An expectation value from energy bounds for a quartic-plus-octic potential on the line

(a) A particle on the line has H = −d²/dx² + V with V = x⁸/2 + 2x⁴ (ħ²/2m = 1). E₀ is its lowest energy. Enclose ⟨x²⟩₀, the average in the eigenstate of energy E₀.
(b) As in (a), with V = 4x⁸ + 2x⁴.
(c) As in (a), with V = 9x⁸ + 2x⁴.

Bounds are rounded outwards (lower ones down, upper ones up). Gaps and percentages come from the rounded numbers as printed.

(a) The ground state has no node, so work among even states. By symmetry all formulas are written for x > 0.

If H + λO ≥ e, then E₀ + λ⟨O⟩₀ ≥ e. With an upper bound on E₀, each sign of λ bounds ⟨O⟩₀ from one side. Here O = x². Take ψ = (1 + 7x²/6)φ with φ = e^(−7x²/4), so that ψ′/φ = −49x³/12 − 7x/6. Averaging over the normalized φ², ⟨xⁿ⁺²⟩/⟨xⁿ⟩ = (n + 1)/7, so ⟨x²⟩ = 1/7, ⟨x⁴⟩ = 3/49, ⟨x⁶⟩ = 15/343, ⟨x⁸⟩ = 15/343, ⟨x¹⁰⟩ = 135/2401 and ⟨x¹²⟩ = 1485/16807. Then
  norm = ⟨49x⁴/36 + 7x²/3 + 1⟩ = 1/12 + 1/3 + 1 = 17/12
  kinetic = ⟨2401x⁶/144 + 343x⁴/36 + 49x²/36⟩ = 35/48 + 7/12 + 7/36 = 217/144
  potential = ⟨49x¹²/72 + 7x¹⁰/6 + 29x⁸/9 + 14x⁶/3 + 2x⁴⟩ = 165/2744 + 45/686 + 145/1029 + 10/49 + 6/49 = 4883/8232
and E₀ ≤ (217/144 + 4883/8232)/(17/12) < 1.483. That decimal is used below.

For real W(x), integrating ‖ψ′ + Wψ‖² by parts gives H = A†A + U, with A = d/dx + W and U = V + W′ − W² (W(0) = 0 leaves no boundary term). As A†A ≥ 0, H ≥ inf U, and a number lies under U if the difference can be written with no negative term.

With λ = 2, V becomes x⁸/2 + 2x⁴ + 2x². For W = 23x³/40 + 19x/10,
  W′ = 69x²/40 + 19/10 and W² = 529x⁶/1600 + 437x⁴/200 + 361x²/100
  U = x⁸/2 − 529x⁶/1600 − 37x⁴/200 + 23x²/200 + 19/10
  U − 189/100 = (x² − 2/3)²(x⁴/2 + 261x²/800 + 9/400) + 47x⁶/4800 + 19x⁴/3600 ≥ 0
so H + 2O ≥ 189/100 = 1.89. Hence ⟨O⟩₀ ≥ (189/100 − 1.483)/2 = 407/2000 > 0.203.

With λ = −2, V becomes x⁸/2 + 2x⁴ − 2x². For W = 15x³/16 + 7x/8,
  W′ = 45x²/16 + 7/8 and W² = 225x⁶/256 + 105x⁴/64 + 49x²/64
  U = x⁸/2 − 225x⁶/256 + 23x⁴/64 + 3x²/64 + 7/8
  U − 7/8 = x⁸/2 − 225x⁶/256 + 23x⁴/64 + 3x²/64 = (1/2)x⁴(x² − 1)² + (27/256)x²(x² − 2/3)² + x⁶/64 ≥ 0
so H − 2O ≥ 7/8 = 0.875. Hence ⟨O⟩₀ ≤ (7/8 − 1.483)/(−2) = 38/125 = 0.304.

So 0.203 ≤ ⟨x²⟩₀ ≤ 0.304, a gap of 32% of the observable's standard deviation (0.317). Numerically (uncertified) ⟨x²⟩₀ ≈ 0.2498. On the same scale the lower bound misses it by 15%, and the upper by 17%.

(b) Take ψ = (1 + 3x²/2)φ with φ = e^(−9x²/4), so that ψ′/φ = −27x³/4 − 3x/2. Averaging over the normalized φ², ⟨xⁿ⁺²⟩/⟨xⁿ⟩ = (n + 1)/9, so ⟨x²⟩ = 1/9, ⟨x⁴⟩ = 1/27, ⟨x⁶⟩ = 5/243, ⟨x⁸⟩ = 35/2187, ⟨x¹⁰⟩ = 35/2187 and ⟨x¹²⟩ = 385/19683. Then
  norm = ⟨9x⁴/4 + 3x² + 1⟩ = 1/12 + 1/3 + 1 = 17/12
  kinetic = ⟨729x⁶/16 + 81x⁴/4 + 9x²/4⟩ = 15/16 + 3/4 + 1/4 = 31/16
  potential = ⟨9x¹² + 12x¹⁰ + 17x⁸/2 + 6x⁶ + 2x⁴⟩ = 385/2187 + 140/729 + 595/4374 + 10/81 + 2/27 = 341/486
and E₀ ≤ (31/16 + 341/486)/(17/12) = 10261/5508 < 1.863. That decimal is used below.

With λ = 6, V becomes 4x⁸ + 2x⁴ + 6x². For W = 5x/2,
  W′ = 5/2 and W² = 25x²/4
  U = 4x⁸ + 2x⁴ − x²/4 + 5/2
  U − 319/128 = 4x⁸ + 2x⁴ − x²/4 + 1/128 = 2(x² − 1/16)² + 4x⁸ ≥ 0
so H + 6O ≥ 319/128 > 2.492. Hence ⟨O⟩₀ ≥ (319/128 − 1.863)/6 = 10067/96000 > 0.104.

With λ = −3, V becomes 4x⁸ + 2x⁴ − 3x². For W = 11x⁴/6 + 4x/3,
  W′ = 22x³/3 + 4/3 and W² = 121x⁸/36 + 44x⁵/9 + 16x²/9
  U = 23x⁸/36 − 44x⁵/9 + 2x⁴ + 22x³/3 − 43x²/9 + 4/3
  U − 65/64 = (x − 1/2)²[(x − 5/4)²(23x⁴/36 + 161x³/72 + 2921x²/576 + 6697x/1500 + 571/1200) + 1799x³/12000 + 5597x²/76800] + (15/16)(x − 3/8)² ≥ 0
so H − 3O ≥ 65/64 > 1.015. Hence ⟨O⟩₀ ≤ (65/64 − 1.863)/(−3) = 6779/24000 < 0.283.

So 0.104 ≤ ⟨x²⟩₀ ≤ 0.283, a gap of 74% of the observable's standard deviation (0.241). Numerically (uncertified) ⟨x²⟩₀ ≈ 0.1931. On the same scale the lower bound misses it by 37%, and the upper by 37%.

(c) Take ψ = (1 + 3x²)φ with φ = e^(−3x²), so that ψ′/φ = −18x³. Averaging over the normalized φ², ⟨xⁿ⁺²⟩/⟨xⁿ⟩ = (n + 1)/12, so ⟨x²⟩ = 1/12, ⟨x⁴⟩ = 1/48, ⟨x⁶⟩ = 5/576, ⟨x⁸⟩ = 35/6912, ⟨x¹⁰⟩ = 35/9216 and ⟨x¹²⟩ = 385/110592. Then
  norm = ⟨9x⁴ + 6x² + 1⟩ = 3/16 + 1/2 + 1 = 27/16
  kinetic = ⟨324x⁶⟩ = 45/16
  potential = ⟨81x¹² + 54x¹⁰ + 27x⁸ + 12x⁶ + 2x⁴⟩ = 1155/4096 + 105/512 + 35/256 + 5/48 + 1/24 = 9457/12288
and E₀ ≤ (45/16 + 9457/12288)/(27/16) = 44017/20736 < 2.123. That decimal is used below.

With λ = 8, V becomes 9x⁸ + 2x⁴ + 8x². For W = 3x,
  W′ = 3 and W² = 9x²
  U = 9x⁸ + 2x⁴ − x² + 3
  U − 23/8 = 9x⁸ + 2x⁴ − x² + 1/8 = 2(x² − 1/4)² + 9x⁸ ≥ 0
so H + 8O ≥ 23/8 = 2.875. Hence ⟨O⟩₀ ≥ (23/8 − 2.123)/8 = 47/500 = 0.094.

With λ = −4, V becomes 9x⁸ + 2x⁴ − 4x². For W = 8x⁴/3 + 3x/2,
  W′ = 32x³/3 + 3/2 and W² = 64x⁸/9 + 8x⁵ + 9x²/4
  U = 17x⁸/9 − 8x⁵ + 2x⁴ + 32x³/3 − 25x²/4 + 3/2
  U − 217/192 = (x − 1/2)²[x(x − 1)²(17x³/9 + 17x²/3 + 391x/36 + 9) + (361/240)(x − 25/38)² + 9x²/40] + (53/36)(x − 3/8)² ≥ 0
so H − 4O ≥ 217/192 > 1.130. Hence ⟨O⟩₀ ≤ (217/192 − 2.123)/(−4) = 23827/96000 < 0.249.

So 0.094 ≤ ⟨x²⟩₀ ≤ 0.249, a gap of 74% of the observable's standard deviation (0.210). Numerically (uncertified) ⟨x²⟩₀ ≈ 0.1693. On the same scale the lower bound misses it by 36%, and the upper by 38%.